The anatomy of a DQG certificate for SiC⁻ at 2 Å, (9e, 8o)

The bond is stretched from 1.67 to 2 Å. H is the Coulomb Hamiltonian of 9 electrons in the 8 natural orbitals of a ²A₁ CASSCF/cc-pVDZ solution, with 6 inner orbitals (4 a₁, 1 b₁, 1 b₂) kept full. This finite model is defined by its integrals in double precision, and its lower bounds say nothing about the continuum.

Orbitals (C2v labels; main atomic weights):
1 (a₁): σ; Si 3s 64%, C 2s 27%
2 (a₁): nonbonding σ; C 2s 50%, Si 3p 25%
3 (b₁), 4 (b₂): π; Si 3p 50%, C 2p 49%
5 (a₁): σ; C 2p 64%, Si 3p 23%
6 (b₁), 7 (b₂): π*; C 2p 51%, Si 3p 49%
8 (a₁): σ*; Si 3p 51%, C 2p 26%

The determinant Φ with occupations |22221000⟩ and unpaired spins up lies at −326.5557 hartree. E is H's lowest doublet eigenvalue, in millihartree (mEh) from there, and −E will be called the correlation energy. Which spin and symmetry blocks of the D, Q and G conditions carry the lower bound, and which squares hold its slack?

Energy bounds are rounded outwards (lower ones down, upper ones up). The gaps and percentages that follow come from the printed numbers, except the channels' shares in Φ and Ψ, which are rounded to add up to 100%.

⟨H⟩ is linear in the one- and two-electron density matrices (the moments), so its minimum under conditions that every state obeys is a lower bound, here certified in interval arithmetic. The minimizing moments are called the optimum. With annihilators a, occupations n = a†a and their total N, ⟨B†B⟩ ≥ 0 for any linear combination B of monomials aa (D), a†a† (Q) or a†a (G). For aaa (T1) or a†aa (T2), the three-electron terms cancel in ⟨B†B + BB†⟩ ≥ 0. T2′ is ⟨B†B + CC†⟩ ≥ 0, where C is of type a†aa and B adds single annihilators to it. The moments are averaged over the doublet (Φ's and Ψ's below, too), and obey the sum rules ⟨S²⟩ = 3/4 and ⟨X(N − 9)⟩ = 0 for X = 1 or a†a. So the 9 electrons form 12 singlet and 24 triplet pairs, and the 7 holes 15/2 and 27/2. The singlet operators are P(p,q) = (a_p↑a_q↓ + a_q↑a_p↓)/√2, P(p,p) = a_p↑a_p↓ and C(p,q) = (a†_p↑a_q↑ + a†_p↓a_q↓)/√2, and the triplets are represented by R(p,q) = a_p↑a_q↑ and M(p,q) = a†_p↑a_q↓. Each condition thus splits into a singlet and a triplet channel, which are matrices with a row for each operator.

Full CI (616 ²A₁ functions) gives a state Ψ with the leading weights |22221000⟩ 0.776, |22021200⟩ 0.041, |22201020⟩ 0.041, |22111110⟩ 0.037, |22121100⟩ 0.015, |22211010⟩ 0.015 and occupations 1.984, 1.949, 1.812, 1.812, 1.011, 0.195, 0.195, 0.042. Another doublet lies only about 19 mEh higher, so an optimum may resemble a mixture of states more than Ψ. Ψ proves E ≤ −154.70 and is numerically exact, so a lower bound's gap to that is its own slack. DQG gives E ≥ −200.2 in 0.09 s, a gap of 45.5 mEh, or 29% of the correlation energy.

The multipliers found write H − L = Σ w B†B, with L the bound and w ≥ 0 in mEh, up to the sum rules and the spin average. So in Φ the squares add up to −L = 200.2 mEh. These are the largest, with the leading terms of each normalized B (all such details are uncertified).
block | terms of B that annihilate Φ | its other terms | w | ⟨B†B⟩ in Φ | product
G singlet A₁ | 0.42 C(3,6) + 0.42 C(4,7) − 0.41 C(5,8) + … | 0.24 C(6,3) + 0.24 C(7,4) − 0.16 C(5,5) − 0.15 C(5,2) − 0.14 C(8,5) + … | 858 | 0.14 | 120
Q singlet A₁ | 0.58 P†(2,2) − 0.44 P†(1,2) + 0.33 P†(2,5) + … | 0.12 P†(6,6) + 0.12 P†(7,7) + 0.11 P†(5,8) + 0.06 P†(8,8) | 447 | 0.037 | 16.5
Q singlet A₁ | 0.60 P†(1,2) + 0.52 P†(1,1) + 0.36 P†(2,2) + … | −0.13 P†(5,8) + 0.09 P†(8,8) + 0.09 P†(6,6) + 0.09 P†(7,7) | 301 | 0.031 | 9.33
D singlet A₁ | 0.62 P(8,8) + 0.49 P(6,6) + 0.49 P(7,7) + … | 0.15 P(3,3) + 0.15 P(4,4) + 0.14 P(2,2) + 0.08 P(1,1) − 0.03 P(1,5) + … | 114 | 0.069 | 7.87
That is 77% of the sum.

In Ψ they add up to the gap, and the bound would be exact if every B annihilated Ψ. These are the largest there.
block | terms of B that annihilate Φ | its other terms | w | ⟨B†B⟩ in Ψ | product
G singlet A₁ | 0.42 C(3,6) + 0.42 C(4,7) − 0.41 C(5,8) + … | 0.24 C(6,3) + 0.24 C(7,4) − 0.16 C(5,5) − 0.15 C(5,2) − 0.14 C(8,5) + … | 858 | 0.0065 | 5.58
G triplet A₁ | 0.55 M(1,8) − 0.43 M(1,2) + 0.32 M(2,5) + … | 0.07 M(6,3) + 0.07 M(7,4) + 0.05 M(5,2) − 0.05 M(8,5) − 0.04 M(8,1) + … | 369 | 0.0090 | 3.32
Q singlet A₁ | 0.58 P†(2,2) − 0.44 P†(1,2) + 0.33 P†(2,5) + … | 0.12 P†(6,6) + 0.12 P†(7,7) + 0.11 P†(5,8) + 0.06 P†(8,8) | 447 | 0.0073 | 3.26
G triplet A₁ | 0.61 M(2,2) − 0.47 M(1,8) − 0.34 M(5,8) + … | −0.10 M(6,3) − 0.10 M(7,4) + 0.07 M(5,5) + 0.06 M(8,1) + 0.05 M(8,5) + … | 271 | 0.0093 | 2.52
That is 32% of the sum.

Each channel's share of those two sums, over all its squares before rounding, and the bound without it:
channel | rows | in Φ | in Ψ | E ≥ without it | factor on the gap
D singlet | 36 | 6% | 3% | −203.1 | ×1.06
D triplet | 28 | < 1% | 5% | −201.3 | ×1.02
Q singlet | 36 | 19% | 26% | −243.7 | ×1.96
Q triplet | 28 | < 1% | 2% | −200.7 | ×1.01
G singlet | 64 | 66% | 39% | −1231 | ×23.7
G triplet | 64 | 9% | 25% | −216.0 | ×1.35

Without the G singlet, the optimum violates G, for example on orbitals 3, 4 [π] and 6, 7 [π*]. Take B₁ = a†₇↑a₄↑, B₂ = a†₃↑a₆↑ and B₃ = a†₃↓a₆↓.
rounded mean of | Ψ | optimum
B₁†B₁ = n₄↑(1−n₇↑) = n₄↑ − n₄↑n₇↑ | 0.888 | 0.548
B₂†B₂ = (1−n₃↑)n₆↑ = n₆↑ − n₃↑n₆↑ | 0.079 | 0.248
B₃†B₃ = (1−n₃↓)n₆↓ = n₆↓ − n₃↓n₆↓ | 0.079 | 0.248
B₁†B₂ = a†₄↑a₇↑a†₃↑a₆↑ = a†₃↑a†₄↑a₇↑a₆↑ | −0.030 | −0.440
B₁†B₃ = a†₄↑a₇↑a†₃↓a₆↓ = a†₃↓a†₄↑a₇↑a₆↓ | −0.113 | −0.438
B₂†B₃ = a†₆↑a₃↑a†₃↓a₆↓ = −a†₃↓a†₆↑a₆↓a₃↑ | 0.010 | −0.048
For B = B₁ + B₂ + B₃, the last column gives ⟨B†B⟩ = 0.548 + 0.248 + 0.248 − 2×0.440 − 2×0.438 − 2×0.048 = −0.808, against 0.780 in Ψ.

Without the Q singlet, the optimum violates Q, for example on orbitals 3, 4 [π]. Take B₁ = a†₄↑a†₄↓ and B₂ = a†₃↑a†₃↓.
rounded mean of | Ψ | optimum
B₁†B₁ = (1−n₄↑)(1−n₄↓) = 1 − n₄↑ − n₄↓ + n₄↑n₄↓ | 0.055 | −0.014
B₂†B₂ = (1−n₃↑)(1−n₃↓) = 1 − n₃↑ − n₃↓ + n₃↑n₃↓ | 0.055 | −0.014
B₁†B₂ = a₄↓a₄↑a†₃↑a†₃↓ = a†₃↑a†₃↓a₄↓a₄↑ | 0.007 | −0.132
The last column's −0.014 for B₁ is already impossible, and the cross term makes it worse. For B = B₁ + B₂, ⟨B†B⟩ = −0.014 − 0.014 − 2×0.132 = −0.292, against 0.124 in Ψ.

Without the G triplet, the optimum violates G, for example on orbital 2 [nonbonding σ]. For B = a†₂↑a₂↓, B†B = (1−n₂↑)n₂↓ = n₂↓ − n₂↑n₂↓ has the mean 0.017 in Ψ, but −0.037 in that optimum.

Without the D singlet, the optimum violates D, for example on orbitals 3 [π] and 6 [π*]. Take B₁ = a₃↓a₃↑ and B₂ = a₆↓a₆↑.
rounded mean of | Ψ | optimum
B₁†B₁ = n₃↑n₃↓ | 0.867 | 0.670
B₂†B₂ = n₆↑n₆↓ | 0.058 | 0.061
B₁†B₂ = a†₃↑a†₃↓a₆↓a₆↑ | −0.211 | −0.217
In the last column the cross term's size exceeds the Cauchy–Schwarz limit √(0.670×0.061) = 0.202. For B = B₁ + 3B₂, ⟨B†B⟩ = 0.670 + 9×0.061 − 6×0.217 = −0.083, against 0.123 in Ψ.

Dropping a single symmetry block of G gives these lower bounds, and factors on the gap.
symmetry | rows | singlet | triplet
A₁ | 24 | −1221 (×23.4) | −215.7 (×1.34)
A₂ | 8 | −203.3 (×1.07) | −200.5 (×1.01)
B₁ | 16 | −208.2 (×1.18) | −201.1 (×1.02)
B₂ | 16 | −208.2 (×1.18) | −201.1 (×1.02)

Adding three-index channels to DQG, one at a time:
added | rows | E ≥ | gap closed | seconds
T1 doublet | 168 | −181.1 | 42% | 0.2
T1 quartet | 56 | −193.9 | 14% | 0.1
T2′ doublet | 520 | −159.12 | 90% | 1.3
T2′ quartet | 224 | −183.1 | 38% | 0.2
all four | 968 | −159.12 | 90% | 1.5